A perturbation series with a proved remainder for a hindered plane rotor

(a) A plane rotor has H = −d²/dθ² + V with V = gP and P = −cos θ + 3 cos 2θ, on 2π-periodic functions and in units of its rotational constant. E₀ is its lowest energy. Enclose E₀ for every g ≥ 0.
(b) As in (a), with P = −cos θ + 6 cos 2θ.

Bounds are rounded outwards (lower ones down, upper ones up). Percentage gaps come from the rounded numbers as printed.

(a) The ground state has no node, so work among states even in θ. Put c = cos θ ∈ [−1, 1].

For W = w(c) sin θ, E₀ lies between the extremes of the local energy of exp(−∫W), U = V + W′ − W², where W′ = cw − (1 − c²)dw/dc. Expand W = gW₁ + g²W₂, and make U constant order by order. At order k, Wₖ′ must be a source's mean minus that source, where ⟨cⁿ⁺²⟩/⟨cⁿ⟩ = (n + 1)/(n + 2) and odd moments vanish.

Order 1. The source is P = 6c² − c − 3, with mean 3 − 3 = 0. So W₁′ = −6c² + c + 3 and W₁ = (1 − 3c) sin θ.

Order 2. The source is −W₁² = 9c⁴ − 6c³ − 8c² + 6c − 1, with mean 27/8 − 4 − 1 = −13/8. So W₂′ = −9c⁴ + 6c³ + 8c² − 6c − 5/8 and W₂ = (−9c³/4 + 2c² + 5c/8 − 2) sin θ.

What remains is U = −13g²/8 + g³A − g⁴W₂², with A = −2W₁W₂ = 27c⁶/2 − 33c⁵/2 − 53c⁴/4 + 119c³/4 − 17c²/4 − 53c/4 + 4. Now
  A + 7/4 = (c − 7/10)²[(c + 9/10)²[(27/2)(c − 73/90)² + 1859/600] + (821c/500 + 8781/5000)] + (c + 1)(c/32 + 1049/12500) + 1267/25000 ≥ 0
  7 − A = (c + 1/3)²[(1 − c)[(c + 1)[(27/2)(c − 17/18)² + 89/24] + 67/12] + 35/9] + (16/81 − c/9) ≥ 0
and as |cⁿ sin θ| ≤ √(nⁿ/(n + 1)ⁿ⁺¹), |W₂| ≤ (1/8)(27√3/8 + 32√3/9 + 5/2 + 16) ≤ √(147/10). So
  −13g²/8 − 7g³/4 − 147g⁴/10 ≤ E₀ ≤ 7g³ − 13g²/8

At three couplings, the last bounds on E₀ and their gap as a share of the second-order term are
g | lower | upper | numerical (uncertified) | size of that term | gap
1/64 | −0.000405 | −0.000370 | −0.000392 | 0.000397 | 8.8%
1/16 | −0.00700 | −0.00463 | −0.00608 | 0.00635 | 37%
1/4 | −0.187 | 0.008 | −0.087 | 0.102 | 191%

(b) Order 1. The source is P = 12c² − c − 6, with mean 6 − 6 = 0. So W₁′ = −12c² + c + 6 and W₁ = (1 − 6c) sin θ.

Order 2. The source is −W₁² = 36c⁴ − 12c³ − 35c² + 12c − 1, with mean 27/2 − 35/2 − 1 = −5. So W₂′ = −36c⁴ + 12c³ + 35c² − 12c − 4 and W₂ = (−9c³ + 4c² + 4c − 4) sin θ.

What remains is U = −5g² + g³A − g⁴W₂², with A = −2W₁W₂ = 108c⁶ − 66c⁵ − 148c⁴ + 122c³ + 32c² − 56c + 8. Now
  A + 760/81 = (c + 11/12)²[(c − 3/4)²[108(c − 17/36)² + 65/12] + 2(c − 25/24)² + 7/64] + (c − 983/1152)² + 1056127/1327104 ≥ 0
  126/5 − A = (c + 2/5)²[(1 − c)[(c + 1)[108(c − 127/180)² + 3263/300] + 3584/125] + 1576/125] + (736c/3125 + 158/625) ≥ 0
and as |cⁿ sin θ| ≤ √(nⁿ/(n + 1)ⁿ⁺¹), |W₂| ≤ (27√3/16 + 8√3/9 + 2 + 4) ≤ √(1103/10). So
  −5g² − 760g³/81 − 1103g⁴/10 ≤ E₀ ≤ 126g³/5 − 5g²

At three couplings, the last bounds on E₀ and their gap as a share of the second-order term are
g | lower | upper | numerical (uncertified) | size of that term | gap
1/128 | −0.0003101 | −0.0002931 | −0.0003041 | 0.000305 | 5.6%
1/32 | −0.00528 | −0.00411 | −0.00481 | 0.00488 | 24%
1/8 | −0.124 | −0.028 | −0.074 | 0.0781 | 123%